Ground-state bootstrap of a circuit of four Josephson junctions on three islands

Superconducting islands 1, 2 and 3 and the ground, 0, are joined by the junctions 1–0, 1–2 (area 2, flux phase π), 1–3 (area 0.5) and 2–0. A junction of the default area, 1, has capacitance C and Josephson energy 0.5, in units of e²/2C. A further capacitance C joins 3–0. H = 4nᵀc⁻¹n + V, where c is the capacitance matrix in units of C, nⱼ = −i ∂/∂φⱼ counts Cooper pairs, with no cut-off, and
  V = −0.5 cos φ₁ − 0.5 cos φ₂ − 0.25 cos(φ₁ − φ₃) + cos(φ₁ − φ₂).
Bound the ground energy E₀ on both sides.

Bounds, including derived ones, are rounded outwards (lower ones down, upper ones up). Gaps and growth factors come from the printed numbers.

Here c = [3.5, −2, −0.5; −2, 3, 0; −0.5, 0, 1.5], so the charging energy is (18n₁² + 24n₁n₂ + 12n₁n₃ + 20n₂² + 8n₂n₃ + 26n₃²)/9. The ground state is invariant under (φ₁, φ₂, φ₃) → (−φ₁, −φ₂, −φ₃). For an angle θ, write i[H, θ] = 2κm with [θ, m] = i, and V′ = i[m, V]. The stationarity of m sin tθ is the recursion 2κt⟨m cos tθ m⟩ = ⟨V′ sin tθ⟩ − ½κt³⟨cos tθ⟩. For instance, at t = 1:
  θ = φ₁: κ = 2, m = (3n₁ + 2n₂ + n₃)/3, V′ = (3 sin φ₁ + 2 sin φ₂ + sin(φ₁ − φ₃) − 2 sin(φ₁ − φ₂))/6
    ⟨m cos θ m⟩ = (3 − 12⟨cos φ₁⟩ − 2⟨cos φ₂⟩ + ⟨cos φ₃⟩ − 3⟨cos 2φ₁⟩ − 2⟨cos(φ₁ + φ₂)⟩ + 2⟨cos(φ₁ − φ₂)⟩ − ⟨cos(2φ₁ − φ₃)⟩ + 2⟨cos(2φ₁ − φ₂)⟩)/48
  θ = φ₁ − φ₃: κ = 32/9, m = 0.375n₁ + 0.25n₂ − 0.625n₃, V′ = 0.1875 sin φ₁ + 0.125 sin φ₂ + 0.25 sin(φ₁ − φ₃) − 0.125 sin(φ₁ − φ₂)
    ⟨m cos θ m⟩ = (36 + 27⟨cos φ₃⟩ − 512⟨cos(φ₁ − φ₃)⟩ − 18⟨cos(φ₂ − φ₃)⟩ − 27⟨cos(2φ₁ − φ₃)⟩ − 18⟨cos(φ₁ + φ₂ − φ₃)⟩ + 18⟨cos(φ₁ − φ₂ − φ₃)⟩ − 36⟨cos(2φ₁ − 2φ₃)⟩ + 18⟨cos(2φ₁ − φ₂ − φ₃)⟩)/2048

For a real periodic F, H is the local energy ε = (H exp F)/exp F plus a positive form in the operators ∂ⱼ − ∂ⱼF. Take
  F = 0.17 cos φ₁ + 0.14 cos φ₂ + 0.07 cos(φ₁ − φ₃) − 0.41 cos(φ₁ − φ₂)
  ∂₁F = −0.17 sin φ₁ − 0.07 sin(φ₁ − φ₃) + 0.41 sin(φ₁ − φ₂)
  ∂₂F = −0.14 sin φ₂ − 0.41 sin(φ₁ − φ₂)
  ∂₃F = 0.07 sin(φ₁ − φ₃)
  ε = (−17112 − 9808 cos φ₁ − 12818 cos φ₂ − 1428 cos φ₃ + 2601 cos 2φ₁ + 2856 cos(φ₁ + φ₂) − 100 cos(φ₁ − φ₃) + 29744 cos(φ₁ − φ₂) + 1960 cos 2φ₂ + 1148 cos(φ₂ − φ₃) + 1428 cos(2φ₁ − φ₃) − 4182 cos(2φ₁ − φ₂) + 784 cos(φ₁ + φ₂ − φ₃) − 784 cos(φ₁ − φ₂ − φ₃) − 4592 cos(φ₁ − 2φ₂) + 784 cos(2φ₁ − 2φ₃) − 1148 cos(2φ₁ − φ₂ − φ₃) + 11767 cos(2φ₁ − 2φ₂))/90000
A sum of squares proves ε ≥ −0.49, so E₀ ≥ −0.49. With more harmonics,
  F = 0.17 cos φ₁ + 0.14 cos φ₂ + 0.07 cos(φ₁ − φ₃) − 0.49 cos(φ₁ − φ₂) − 0.02 cos(2φ₁ − 2φ₂)
  ε = (−22264 − 8912 cos φ₁ − 12002 cos φ₂ − 1428 cos φ₃ + 2601 cos 2φ₁ + 2856 cos(φ₁ + φ₂) − 100 cos(φ₁ − φ₃) + 15800 cos(φ₁ − φ₂) + 1960 cos 2φ₂ + 1372 cos(φ₂ − φ₃) + 1428 cos(2φ₁ − φ₃) − 4550 cos(2φ₁ − φ₂) + 784 cos(φ₁ + φ₂ − φ₃) − 784 cos(φ₁ − φ₂ − φ₃) − 5080 cos(φ₁ − 2φ₂) + 784 cos(2φ₁ − 2φ₃) − 1372 cos(2φ₁ − φ₂ − φ₃) + 5607 cos(2φ₁ − 2φ₂) + 112 cos(φ₁ − 2φ₂ + φ₃) − 408 cos(3φ₁ − 2φ₂) − 448 cos(2φ₁ − 3φ₂) − 112 cos(3φ₁ − 2φ₂ − φ₃) + 2744 cos(3φ₁ − 3φ₂) + 112 cos(4φ₁ − 4φ₂))/90000
Now ε ≥ −0.44, so E₀ ≥ −0.44.

At level L, an operator O combines products of up to L of V's exponentials, and of up to L − 1 with one nⱼ. Every state has ⟨O†O⟩ ≥ 0, and the ground state is stationary and has ⟨O†[H, O]⟩ ≥ 0 too. The least and greatest ⟨H⟩ that they allow bound E₀, by exactly checked semidefinite duals. The gap is from the lower bound to the best trial energy, relative to the energy gained from V, −E₀ ≈ 0.333.

L | operators | lower, from ⟨O†O⟩ alone | lower | upper | gap | seconds
1 | 12 | −0.472 | −0.385 | none | 0.16 | 0.1
2 | 62 | −0.3398 | −0.33338 | 1.952 | 4.2×10⁻⁴ | 7

Trial states give E₀ ≤ −0.080 (a product state) and E₀ ≤ −0.33324 (all |nⱼ| ≤ 9). The bootstrap's upper bound can't pass about 0.50, the ground energy with n shifted by (0, 0.5, 0.5), whose commutators are the same. With constraints left out at level 2:

restriction | lower | distance from the best trial energy grows by
no exponential multiplies an nⱼ | −0.3412 | ×57
⟨O†[H, O]⟩ ≥ 0 only at level 1, stationarity kept | −0.3389 | ×40
no product of two exponentials | −0.3431 | ×70
no new operator uses φ₁ − φ₃ | −0.3343 | ×7.6
no new operator uses φ₂ | −0.3356 | ×17

The constraints bound other means too. The last two columns are uncertified.

mean of | certified at level 2, with ⟨H⟩ ≤ the trial energy | an optimum of ⟨O†O⟩ ≥ 0 at level 1 | product state
cos φ₁ | [0.1016, 0.1063] | 0.15 | 0.18
cos(φ₁ − φ₂) | [−0.4585, −0.4484] | −0.53 | 0.025
cos(φ₁ − φ₃) | [0.07045, 0.07116] | 0.15 | 0.0027
cos φ₂ | [0.0818, 0.0860] | 0.12 | 0.14
n₁² | [0.1299, 0.1353] | 0.12 | 0.016
n₁n₂ | [−0.1235, −0.1177] | −0.11 | 0 within 10⁻⁴
n₃² | [0.00250, 0.00261] | 0.0064 | 0.00011

O = −0.7 sin φ₁ + 0.5 sin φ₂ − sin(φ₁ − φ₂) has zero mean, ⟨O[H, O]⟩ ≤ 1.856 and ⟨O²⟩ ≥ 1.167, so E₁ − E₀ ≤ 1.591 (diagonalization gives 1.512). With a flux phase of 0 on junction 1–2 instead, level 2 and a trial state put E₀ in [−0.47742, −0.47694], lower by at least 0.143. Second-order perturbation theory gives −0.449, which is provably too low.